Confining the equilibrium size of ³Σu⁺ in two electrons on four charges 2/3 (line)

Two electrons move in the continuum around fixed point charges: X(1), X(2), X(3) and X(4) lie on a line in that order, with spacing R. In atomic units Ĥ = h₁ + h₂ + 1/r₁₂ + C/R, with h = −∇²/2 − (2/3)/r_X(1) − (2/3)/r_X(2) − (2/3)/r_X(3) − (2/3)/r_X(4). Here C/R is the centres' exact repulsion, so C is 3·(4/9)/1 + 2·(4/9)/2 + (4/9)/3 ≈ 1.926. The point group is D∞h, of whose rotations about the z axis only multiples of 45° are used to sort the states. E(R) is the lowest level in ³Σu⁺ (transforming like z). Where is its minimum, with the shape held fixed?

Bounds are rounded outwards (lower ones down, upper ones up), C is rounded down in the bound for small R, and each chord's constant term comes from its rounded slope. Gaps and percentages come from the printed numbers, and the gaps are rounded up.

At each size, h is replaced by certified lower bounds on its levels, and 1/r₁₂ by the smaller (Q r₁₂ Q)⁻¹ on a set Q of orbital pairs. That is Bazley's lower bound on E, and it also gives a ρ below the next level. A normalized ψ of K correlated Gaussians gives the upper bound λ, with residual r = (Ĥ − λ)ψ. For a shift c that makes Ĥ + c positive, (Ĥ − E)(Ĥ − ρ)/(Ĥ + c) ≥ 0. This weighted form of Temple's inequality puts E within the gap μ(ρ + c)/(ρ − λ) of λ, for a certified μ ≥ ⟨r|(Ĥ + c)⁻¹|r⟩, rounded up far enough to cover the rounding of λ. An uncertified scan with a small basis locates the well and guides the choice of sizes. At R = 2.4, where ρ = −0.352 and c = 1.928:

K | λ | weighted gap
8 | −0.6674 | 0.00863·1.576/0.3154 ≤ 0.0432
16 | −0.6702 | 0.00246·1.576/0.3182 ≤ 0.0122
32 | −0.67119 | 0.000334·1.576/0.31919 ≤ 0.00165
64 | −0.671309 | 4.08×10⁻⁵·1.576/0.319309 ≤ 0.000202
128 | −0.6713235 | 3.41×10⁻⁶·1.576/0.3193235 ≤ 0.0000169
256 | −0.67132451 | 4.46×10⁻⁷·1.576/0.31932451 ≤ 0.00000221

The well's lowest upper bound is U = −0.67132451, at R = 2.4. Other sizes, each with its own c, can do with fewer Gaussians where they lie well above that:

R | Bazley | ρ | K | λ | weighted gap | best lower bound L | seconds
1.2 | −0.4593 | −0.036 | 8 | −0.4504 | 0.0102·2.68/0.4144 ≤ 0.0660 | −0.4593 | 15
2 | −0.6637 | −0.288 | 64 | −0.660593 | 3.61×10⁻⁵·1.76/0.372593 ≤ 0.000171 | −0.660764 | 19
2.29 | −0.6734 | −0.332 | 128 | −0.6706861 | 3.82×10⁻⁶·1.617/0.3386861 ≤ 0.0000183 | −0.6707044 | 32
2.37 | −0.6739 | −0.347 | 256 | −0.67128230 | 3.70×10⁻⁷·1.591/0.32428230 ≤ 0.00000182 | −0.67128412 | 70
2.39 | −0.6743 | −0.351 | 256 | −0.67132066 | 3.62×10⁻⁷·1.594/0.32032066 ≤ 0.00000181 | −0.67132247 | 65
2.4 | −0.6739 | −0.352 | 256 | −0.67132451 | 4.46×10⁻⁷·1.576/0.31932451 ≤ 0.00000221 | −0.67132672 | 73
2.408 | −0.6739 | −0.354 | 256 | −0.67132047 | 4.29×10⁻⁷·1.577/0.31732047 ≤ 0.00000214 | −0.67132261 | 72
2.428 | −0.6738 | −0.357 | 256 | −0.67128329 | 3.98×10⁻⁷·1.58/0.31428329 ≤ 0.00000201 | −0.67128530 | 62
2.51 | −0.6733 | −0.371 | 128 | −0.6707553 | 3.48×10⁻⁶·1.552/0.2997553 ≤ 0.0000181 | −0.6707734 | 33
2.85 | −0.6654 | −0.414 | 64 | −0.663791 | 4.23×10⁻⁵·1.441/0.249791 ≤ 0.000245 | −0.664036 | 20
4.3 | −0.6087 | −0.485 | 8 | −0.6025 | 0.00990·1.278/0.1175 ≤ 0.1077 | −0.6087 | 11
9 | −0.5031 | −0.490 | 8 | −0.4953 | 0.00822·1.387/0.0053 ≤ 2.1512 | −0.5031 | 13

Scaling lengths by R turns R²Ĥ into a kinetic energy plus R times a fixed potential, so R²E is concave and lies above its chords. Between sizes a and b, R²(E − U) is therefore at least its own chord less |U|(R − a)(b − R). Give each size with L > U the reach w = R√((L − U)/|U|), rounded down. By Cauchy–Schwarz, E stays above U between two sizes whose reaches add up to more than the step between them:

R | L − U | w | w + next w, against the step
1.2 | 0.21202451 | 0.674 | 0.924 > 0.8
2 | 0.01056051 | 0.25 | 0.3195 > 0.29
2.29 | 0.00062011 | 0.0695 | 0.0878 > 0.08
2.37 | 0.00004039 | 0.0183 | 0.02246 > 0.02
2.39 | 0.00000204 | 0.00416 | —
2.4 | −0.00000221 | no reach | —
2.408 | 0.00000190 | 0.00405 | 0.02255 > 0.02
2.428 | 0.00003921 | 0.0185 | 0.0904 > 0.082
2.51 | 0.00055111 | 0.0719 | 0.3679 > 0.34
2.85 | 0.00728851 | 0.296 | 1.606 > 1.45
4.3 | 0.06262451 | 1.31 | 5.81 > 4.7
9 | 0.16822451 | 4.5 | —

For small R, uniting the centres and dropping the electrons' repulsion (1s 2s, charge 8/3) gives E ≥ −40/9 + 1.9259/R, which is at least −0.60 up to R = 0.5. Its reach there is 0.162, and 0.836 > 0.7 joins it to R = 1.2. Over R ≤ 9, then, E is lowest between R = 2.39 and 2.408 (±0.38%), which proves a local minimum. The chords there, rounded down to R²E ≥ 3.85655642 − 3.21808264R and 3.87258187 − 3.22475991R, keep E above −0.6713280 and −0.6713271, so that minimum is in [−0.6713280, −0.67132451]. Reaching R = 9 from there costs at least 0.16822451. The minimum is between 0.22688006 and 0.2268836 below separated centres with one 1s electron on a charge 2/3 and one 1s electron on another charge 2/3 (−2/9 − 2/9 = −4/9), a depth known to ±0.00078%. Other ways of breaking up, or of changing shape, may lie lower. Bazley's bounds alone first exceed U at R = 2 and 2.85, going outwards.